Certified correlations of the spin-(3/2, ½, ½) Heisenberg branched chain

Each cell n ∈ ℤ has spins aₙ, bₙ and cₙ of lengths 3/2, ½ and ½ (ħ = 1), and

H = Σₙ [−aₙ·cₙ − cₙ·aₙ₊₁ + 1.5 aₙ·bₙ].

Bound the mean of O = aₙ·aₙ₊₁, averaged over n, in every ground state, and then other correlations.

Bounds, including those on probabilities, are rounded outwards (lower ones down, upper ones up). Widths and probabilities come from the printed bounds.

The spectrum of O runs from −3.75 to 2.25. A matrix-product state of bond dimension χ = 32 has energy at most U = −3.22258 per cell. A ground state of H is a trial state for H + tΣₙO, so if that operator's energy is at least L(t), then t⟨O⟩ ≥ L(t) − U.

For t = 0.25, that operator is the sum of the translates of

K = −a₁·c₁ − c₁·a₂ + 0.75 a₁·b₁ + 0.75 a₂·b₂ + 0.25 a₁·a₂.

The cluster also holds c₂, which this operator leaves free but the sectors count. The lowest sectors of K begin at −2.988 for total spin 1, −2.988 for 2 and −2.835 for 3. So ⟨O⟩ ≥ (−2.988 + 3.22258)/0.25 ≥ 0.938.

For t = −0.25, take

K = −0.4 a₁·c₁ − 0.6 a₂·c₂ − c₁·a₂ + 0.5 a₁·b₁ + a₂·b₂ − 0.25 a₁·a₂.

The lowest sectors of K begin at −3.000 for total spin 2, −3.7164 for 3 and −2.789 for 4. So ⟨O⟩ ≤ (−3.717 + 3.22258)/(−0.25) ≤ 1.978.

Averaged over translations, any state's density matrix on the consecutive sites a₁, b₁, c₁, a₂, b₂, c₂, a₃, b₃, c₃ (written a₁…c₃) has equal marginals on its first and last six spins. Minimizing the energy over all such matrices, at round values of t picked with hindsight from the optimization below, gives:

t | L(t) | ⟨O⟩
−0.05 | −3.3139 | ≤ 1.827
−0.02 | −3.25890 | ≤ 1.816
−0.01 | −3.24075 | ≤ 1.817
0.01 | −3.20472 | ≥ 1.786
0.02 | −3.18685 | ≥ 1.786
0.05 | −3.1339 | ≥ 1.773

With t optimized for each side (in places only coarsely), and shown rounded, the interval closes as follows. Each row rests on separate certificates, which are not printed. Widths are fractions of the operator's spectral range.

best cluster tried of each length, by L(0) | L(0) | best t found (lower, upper) | ⟨O⟩ | width | time
a₁…c₂ | −3.2277 | 0.0737, −0.12 | 1.759 to 1.957 | 3.3% | 0.3 s
a₁…a₃ | −3.22289 | 0.024, −0.025 | 1.780 to 1.830 | 0.83% | 0.8 s
c₁…a₄ | −3.22283 | 0.022, −0.02312 | 1.782 to 1.825 | 0.72% | 2 s
a₁…c₃ | −3.22269 | 0.014, −0.014 | 1.787 to 1.816 | 0.48% | 15 s

Without any U, a₁…c₃ allows −3.001 to 2.25; with U = −2.62499 (χ = 1), −1.193 to 2.25; with U = −3.2207 (χ = 2), 1.739 to 1.862 (valid, but not optimal).

The same method bounds other means. The last two columns, from the density matrix that gives L(0) and from the trial state, are uncertified.

operator | spectral range | proved on a₁…c₃ | width | at L(0) | trial state
aₙ·cₙ | 2 | 0.6973 to 0.7028 | 0.28% | 0.7001 | 0.6999
aₙ·bₙ | 2 | −1.2174 to −1.2125 | 0.25% | −1.2150 | −1.2152
bₙ·cₙ | 1 | −0.2236 to −0.2149 | 0.87% | −0.2192 | −0.2191
bₙ·aₙ₊₁ | 2 | −0.465 to −0.442 | 1.2% | −0.454 | −0.452
aₙ·aₙ₊₁ | 6 | 1.787 to 1.816 | 0.48% | 1.801 | 1.799
bₙ·bₙ₊₁ | 1 | 0.1110 to 0.1190 | 0.80% | 0.1150 | 0.1140
cₙ·cₙ₊₁ | 1 | 0.2457 to 0.2471 | 0.14% | 0.2464 | 0.2461
bₙ·cₙ₊₁ | 1 | −0.167 to −0.156 | 1.1% | −0.162 | −0.159
cₙ·aₙ₊₂ | 2 | 0.6536 to 0.6636 | 0.50% | 0.6595 | 0.6555

These averages over n have consequences. The spins aₙ and cₙ add up to 1 with mean probability 2.3 to 2.7%. The spins aₙ and bₙ are entangled for at least some n, as −1.2125 < −0.75, the limit for separable states.